Exactly solvable pieces for the spin-1 Heisenberg model on a modulated simple cubic lattice, J = (1/4, 1/2, 1)

Spins 1 sit on an infinite simple cubic lattice with a periodic pattern of couplings. Its 3D cell has four sites (A1 to A4), and A2(1,0,0) is A2 shifted by (1,0,0) cells. Each cell's twelve bonds form three symmetry classes:
class 1, J₁ = 1/4: A1–A2, A1–A2(1,0,0), A3–A4, A3–A4(0,1,0) (making chains)
class 2, J₂ = 1/2: A1–A2(0,−1,0), A1–A2(1,−1,0), A3–A4(−1,0,0), A3–A4(−1,1,0) (making chains)
class 3, J₃ = 1: A1–A3(1,0,1), A1–A4, A2–A3, A2–A4(0,1,1) (making chains)
H = Σ J Sᵢ·Sⱼ counts each bond once, with ħ = 1. Bound the ground-state energy per site, e.

Decimal bounds are rounded outwards (lower ones down, upper ones up). Gaps and percentages come from the printed numbers.

Let cₖ be the mean of ⟨S·S⟩ over class k. The classes have 1, 1 and 1 bonds per site, so e = (1/4)c₁ + (1/2)c₂ + c₃. An operator inequality on a small piece, averaged over its symmetry copies, constrains c₁, c₂ and c₃ in any state. Minimizing e under such constraints gives a lower bound. A piece's sites are numbered as listed, and a sum of spins shares its letter with its quantum number.

Single bonds allow −2 ≤ c₁, c₂, c₃ ≤ 1, so e ≥ −7/2, with the optimum c = (−2, −2, −2).

Stars.
(a) On the three-arm star {A1, A4, A2(0,−1,0), A3(1,0,1)}, K = S₂+S₃+S₄ and T = S₁+K give S₁·K = (1/2)T(T+1) − (1/2)K(K+1) − 1, with minimum −4 at (K, T) = (3, 2) (next −3 at (2, 1), then −2 at (1, 0)). Its bonds 1–3 (class 2) and 1–2, 1–4 (class 3) give c₂ + 2c₃ ≥ −4, which the last optimum's −6 violates.
(b) On the four-arm star {A1, A2, A4, A2(1,0,0), A3(1,0,1)}, K = S₂+S₃+S₄+S₅ and T = S₁+K give S₁·K = (1/2)T(T+1) − (1/2)K(K+1) − 1, with minimum −5 at (K, T) = (4, 3) (next −4 at (3, 2), then −3 at (2, 1)). Its bonds 1–2, 1–4 (class 1) and 1–3, 1–5 (class 3) give 2c₁ + 2c₃ ≥ −5, which the last optimum's −8 violates.
(c) The four-arm star {A1, A4, A2(0,−1,0), A2(1,−1,0), A3(1,0,1)} has the levels of (b). Its bonds 1–3, 1–4 (class 2) and 1–2, 1–5 (class 3) give 2c₂ + 2c₃ ≥ −5, which the last optimum's −8 violates.
By (a), (b) and (c), e = (1/4)(c₂ + 2c₃) + (1/8)(2c₁ + 2c₃) + (1/8)(2c₂ + 2c₃) ≥ −1 − 5/8 − 5/8 = −9/4, now at c = (−1, −1, −3/2).

Complete multipartite pieces.
(d) On the square {A1, A3(1,0,0), A4, A2(1,0,0)} (opposite corners first), K = S₁+S₂, L = S₃+S₄ and T = K+L give K·L = (1/2)T(T+1) − (1/2)L(L+1) − (1/2)K(K+1), with minimum −6 at (K, L, T) = (2, 2, 0) (next −5 at (2, 2, 1)). Its bonds 1–4 (class 1), 2–3 (class 2) and 1–3, 2–4 (class 3) give c₁ + c₂ + 2c₃ ≥ −6, which the last optimum's −5 satisfies.
They gain nothing, as c = (−1, −1, −3/2) still satisfies all 4 inequalities kept for these pieces. The others aren't listed here.

Trial states give upper bounds.
Put A2 and A4 down and A1 and A3 up, reversing with each step along the third axis. Then 4 of 4, 4 of 4 and 4 of 4 bonds are antiparallel, so c = (−1, −1, −1) and e ≤ −7/4 = −1.75.
On each antiparallel bond of class 2 or 3, with i up and j down, now apply exp(−2iθ SˣᵢSʸⱼ), and write s = sin θ, u = cos θ. These gates commute, and a partner of spin S shortens a site's mean spin by u^(2S). Summing 2S over a site's partners gives m = 8. With g = uᵐ⁻¹, a gated bond's ⟨S·S⟩ is multiplied by gᵢgⱼ + s(gᵢ + gⱼ), and any other's by u^(2S) for each partner that its ends don't share:
  c₁ = −u¹⁶
  c₂ = −u¹⁴ − 2su⁷
  c₃ = −u¹⁴ − 2su⁷
At s = 0.11, c ≈ (−0.90720, −1.12914, −1.12914) and e ≤ −1.9205.

Each row keeps the pieces above it, except in the last column. Gaps run from the exact fractions above to the −1.9205 of the gated state, relative to its magnitude.
pieces added | inequalities kept for these pieces (the strongest for each left side) | e ≥ | gap | e ≥ from these and single bonds
single bonds | 6 | −3.5000 | 82% | −3.5000
stars | 16 | −2.2500 | 17% | −2.2500
complete multipartite pieces | 4 | −2.2500 | 17% | −2.7500
The last column also rests on:
  2c₂ + 2c₃ ≥ −6, from equal weights on the square {A1, A4(0,0,1), A2(0,−1,0), A3(1,0,1)} (opposite corners first)
  for complete multipartite pieces, e = (1/4)c₃ + (1/4)(c₁ + c₂ + 2c₃) + (1/8)(2c₂ + 2c₃) ≥ −1/2 − 3/2 − 3/4 = −11/4
Of the inequalities kept in all rows together, 15 aren't printed above, as no bound in the table needs them.

So −2.2500 ≤ e ≤ −1.9205. The gated state leaves slack 0.6126 in (a), 0.9273 in (b) and 0.4834 in (c). Multiplied by 1/4, 1/8 and 1/8, that is 46.5%, 35.2% and 18.3% of the gap of 0.3295. With e ≤ −1.9205, single bonds and the lettered inequalities force c₁ ≤ 0.318; c₂ ≤ 0.409; c₃ ≤ −0.420.

Varying J₁ alone also uses:
  2c₁ + c₂ ≥ −4, from equal weights on the three-arm star {A1, A2, A2(1,0,0), A2(0,−1,0)}
  2c₁ + 2c₂ + 2c₃ ≥ −7, from equal weights on the six-arm star {A1, A2, A4, A2(1,0,0), A2(0,−1,0), A2(1,−1,0), A3(1,0,1)}
The bound is then a broken line:
J₁ | optimal c | e ≥
0 to 1 | (−1, −1, −3/2) | −2 − J₁
1 to 2 | (−3/2, −1, −1) | −3/2 − (3/2)J₁